Density-matrix bounds for H₃GeBr as the orbital space grows

The model geometry is C3v, with these bond lengths in Å: Ge–Br 2.31; each Ge–H 1.53. Angle: H1–Ge–H2 111°. H(M) is the Coulomb Hamiltonian of 10 electrons in the 5 highest filled orbitals of restricted Hartree–Fock/cc-pVDZ and the first M − 5 of their MP2 natural virtual orbitals, with 30 inner orbitals (22 a′, 8 a″) kept full. This finite model is defined by its integrals in double precision, and its lower bounds say nothing about the continuum.

Orbitals (Cs labels; main atomic weights; outer means beyond the valence shells):
1 (a′): σ(Ge–H1); Ge 4p 41%, H1 1s 32%
2 (a″): σ(Ge–H2, Ge–H3); H2/H3 1s 48%, Ge 4p 41%
3 (a′): σ(Ge–Br); Br 4p 65%, Ge 4p 22%
4 (a′), 5 (a″): Br 4p
6 (a′): partly outer
7 (a′), 8 (a″): partly outer Br d
9 (a′), 10 (a″): outer Br d
11 (a′): σ*(Ge–H); H 1s 43%, Ge 4s 29%, non-valence 14%

E(M) is its lowest singlet eigenvalue, in millihartree (mEh) from the Hartree–Fock determinant Φ, at −4649.5015 hartree. How tight are the lower bounds at M = 6, 8, 10 and 11, and does a bound for one space hold in the next?

Energy bounds are rounded outwards (lower ones down, upper ones up), and the tabulated MP2, CCSD and CCSD(T) energies towards E. The gaps and percentages that follow come from the printed numbers, and are rounded up where marked ≤.

⟨H⟩ is linear in the one- and two-electron density matrices (the moments), so its minimum under conditions that every state obeys is a lower bound, here certified in interval arithmetic. The minimizing moments are called the optimum. With annihilators a, occupations n = a†a and their total N, ⟨B†B⟩ ≥ 0 for any linear combination B of monomials aa (D), a†a† (Q) or a†a (G). For aaa (T1) or a†aa (T2), the three-electron terms cancel in ⟨B†B + BB†⟩ ≥ 0. The moments are spin-invariant, and obey the sum rules ⟨X(N − 10)⟩ = ⟨XS_z⟩ = 0 for X = 1 or a†a.

The MP2 occupations of orbitals 6 to 11 are 0.018, 0.015, 0.015, 0.012, 0.012, 0.0087. Full CI gives the trial states Ψ, which are numerically exact.
M | determinants | totally symmetric singlet functions | distinct moments | E ≤
6 | C(6,5)² = 36 | 13 | 204 | −7.8821
8 | C(8,5)² = 3,136 | 606 | 583 | −34.3788
10 | C(10,5)² = 63,504 | 9,772 | 1,358 | −69.91
11 | C(11,5)² = 213,444 | 30,632 | 1,969 | −79.04

Lower bounds, each with its gap over the correlation energy −E(M) and its seconds (– was not run):
M | DQ | DQG | DQG+T1 | DQG+T1+T2
6 | −7.8822 (≤ 0.0013%, 0.04) | −7.8822 (≤ 0.0013%, 0.08) | −7.8822 (≤ 0.0013%, 0.2) | −7.8822 (≤ 0.0013%, 0.6)
8 | −172.8 (403%, 0.3) | −37.81 (10%, 0.5) | −35.435 (3.1%, 1) | −34.4263 (0.14%, 6.8)
10 | −398 (469%, 1.6) | −81.58 (17%, 2.8) | −74.92 (7.2%, 6.0) | –
11 | −481 (509%, 4.1) | −97.46 (23%, 3.8) | −86.78 (9.8%, 12) | –
At M = 6 there are only two holes, for which Q is exact.

At M = 8 (moments are uncertified), the DQG optimum violates T1, for example on orbitals 3 [σ(Ge–Br)], 4 [Br 4p], 6 [partly outer] and 7 [partly outer Br d]. Take B₁ = a₇↓a₆↑a₄↑ and B₂ = a₆↓a₆↑a₃↑ (braces are anticommutators).
rounded mean of | Ψ | DQG
{B₁†, B₁} = n₄↑n₆↑n₇↓ + (1−n₄↑)(1−n₆↑)(1−n₇↓) = 1 − n₄↑ − n₆↑ − n₇↓ + n₄↑n₆↑ + n₄↑n₇↓ + n₆↑n₇↓ | 0.0030 | 0.0027
{B₂†, B₂} = n₃↑n₆↑n₆↓ + (1−n₃↑)(1−n₆↑)(1−n₆↓) | 0.0033 | 0.0006
{B₁†, B₂} = [n₆↑ + (1−n₆↑)]a†₄↑a†₇↓a₆↓a₃↑ = a†₄↑a†₇↓a₆↓a₃↑ | 0.0017 | 0.0026
In the last column the cross term's size exceeds the Cauchy–Schwarz limit √(0.0027×0.0006) = 0.0013. For B = B₁ − B₂, ⟨B†B + BB†⟩ = 0.0027 + 0.0006 − 2×0.0026 = −0.0019, against 0.0029 in Ψ. Alone, this 2×2 block gives E ≥ −37.71, closing 2.9% of the gap.

At M = 8, the DQG optimum violates T2, for example on orbitals 3 [σ(Ge–Br)], 4 [Br 4p], 6 [partly outer] and 7 [partly outer Br d]. Take B₁ = a†₇↓a₇↑a₃↑ and B₂ = a†₆↓a₇↑a₄↑.
rounded mean of | Ψ | DQG
{B₁†, B₁} = n₃↑n₇↑(1−n₇↓) + (1−n₃↑)(1−n₇↑)n₇↓ = n₇↓ + n₃↑n₇↑ − n₃↑n₇↓ − n₇↑n₇↓ | 0.0032 | 0.0021
{B₂†, B₂} = n₄↑(1−n₆↓)n₇↑ + (1−n₄↑)n₆↓(1−n₇↑) | 0.0023 | 0.0004
{B₁†, B₂} = −[n₇↑ + (1−n₇↑)]a†₃↑a†₆↓a₇↓a₄↑ = −a†₃↑a†₆↓a₇↓a₄↑ | −0.0017 | −0.0026
In the last column the cross term's size exceeds the Cauchy–Schwarz limit √(0.0021×0.0004) = 0.0009. For B = B₁ + B₂, ⟨B†B + BB†⟩ = 0.0021 + 0.0004 − 2×0.0026 = −0.0027, against 0.0021 in Ψ. Alone, this 2×2 block gives E ≥ −37.59, closing 6.4% of the gap.

At M = 10, the DQG optimum violates T1, for example on orbitals 3 [σ(Ge–Br)], 4 [Br 4p], 6 [partly outer] and 9 [outer Br d]. Take B₁ = a₉↑a₄↑a₃↑ and B₂ = a₆↑a₄↑a₃↑.
rounded mean of | Ψ | DQG
{B₁†, B₁} = n₃↑n₄↑n₉↑ + (1−n₃↑)(1−n₄↑)(1−n₉↑) = 1 − n₃↑ − n₄↑ − n₉↑ + n₃↑n₄↑ + n₃↑n₉↑ + n₄↑n₉↑ | 0.00429 | 0.00471
{B₂†, B₂} = n₃↑n₄↑n₆↑ + (1−n₃↑)(1−n₄↑)(1−n₆↑) | 0.00192 | 0.00104
{B₁†, B₂} = [n₃↑n₄↑ − (1−n₃↑)(1−n₄↑)]a†₉↑a₆↑ = −(1 − n₃↑ − n₄↑)a†₉↑a₆↑ | −0.00194 | −0.00254
In the last column the cross term's size exceeds the Cauchy–Schwarz limit √(0.00471×0.00104) = 0.00221. For B = B₁ + 2B₂, ⟨B†B + BB†⟩ = 0.00471 + 4×0.00104 − 4×0.00254 = −0.00129, against 0.00421 in Ψ. Alone, this 2×2 block gains next to nothing.

At M = 10, the DQG optimum violates T2, for example on orbitals 3 [σ(Ge–Br)], 4, 5 [Br 4p], 6 [partly outer] and 10 [outer Br d]. Take B₁ = a†₄↑a₅↑a₃↑ and B₂ = a†₁₀↑a₆↑a₃↑.
rounded mean of | Ψ | DQG
{B₁†, B₁} = n₃↑(1−n₄↑)n₅↑ + (1−n₃↑)n₄↑(1−n₅↑) = n₄↑ − n₃↑n₄↑ + n₃↑n₅↑ − n₄↑n₅↑ | 0.01049 | 0.00905
{B₂†, B₂} = n₃↑n₆↑(1−n₁₀↑) + (1−n₃↑)(1−n₆↑)n₁₀↑ | 0.00325 | 0.00039
{B₁†, B₂} = [n₃↑ + (1−n₃↑)]a†₅↑a†₁₀↑a₆↑a₄↑ = a†₅↑a†₁₀↑a₆↑a₄↑ | −0.00194 | −0.00254
In the last column the cross term's size exceeds the Cauchy–Schwarz limit √(0.00905×0.00039) = 0.00188. For B = B₁ + 3B₂, ⟨B†B + BB†⟩ = 0.00905 + 9×0.00039 − 6×0.00254 = −0.00268, against 0.02810 in Ψ. Alone, this 2×2 block gains next to nothing.

The best bounds enclose the fall in E at each step. The last two columns name the first trial state that lies below the smaller space's lower bound.
step | at least | at most | undercuts DQG | undercuts DQ
6 → 8 | −7.8822 − (−34.3788) = 26.4966 | −7.8821 − (−34.4263) = 26.5442 | M = 8 | M = 8
8 → 10 | −34.4263 − (−69.91) = 35.4837 | −34.3788 − (−74.92) = 40.5412 | M = 10 | none here
10 → 11 | −74.92 − (−79.04) = 4.12 | −69.91 − (−86.78) = 16.87 | none here | none here
So a bound does not carry over: the best one for M = 6, 8 or 10 is provably false in the next space.

Floating-point approximations, and the side of E(M) on which the bounds put them:
M | MP2 | CCSD | CCSD(T)
6 | −5.4 above | −7.8821 undecided | −7.8821 undecided
8 | −29.4 above | −34.269 above | −34.320 above
10 | −61.8 above | −69.70 above | −69.77 above
11 | −68.5 above | −78.74 above | −78.88 above
With all 34 virtual orbitals, MP2 gives −144.4.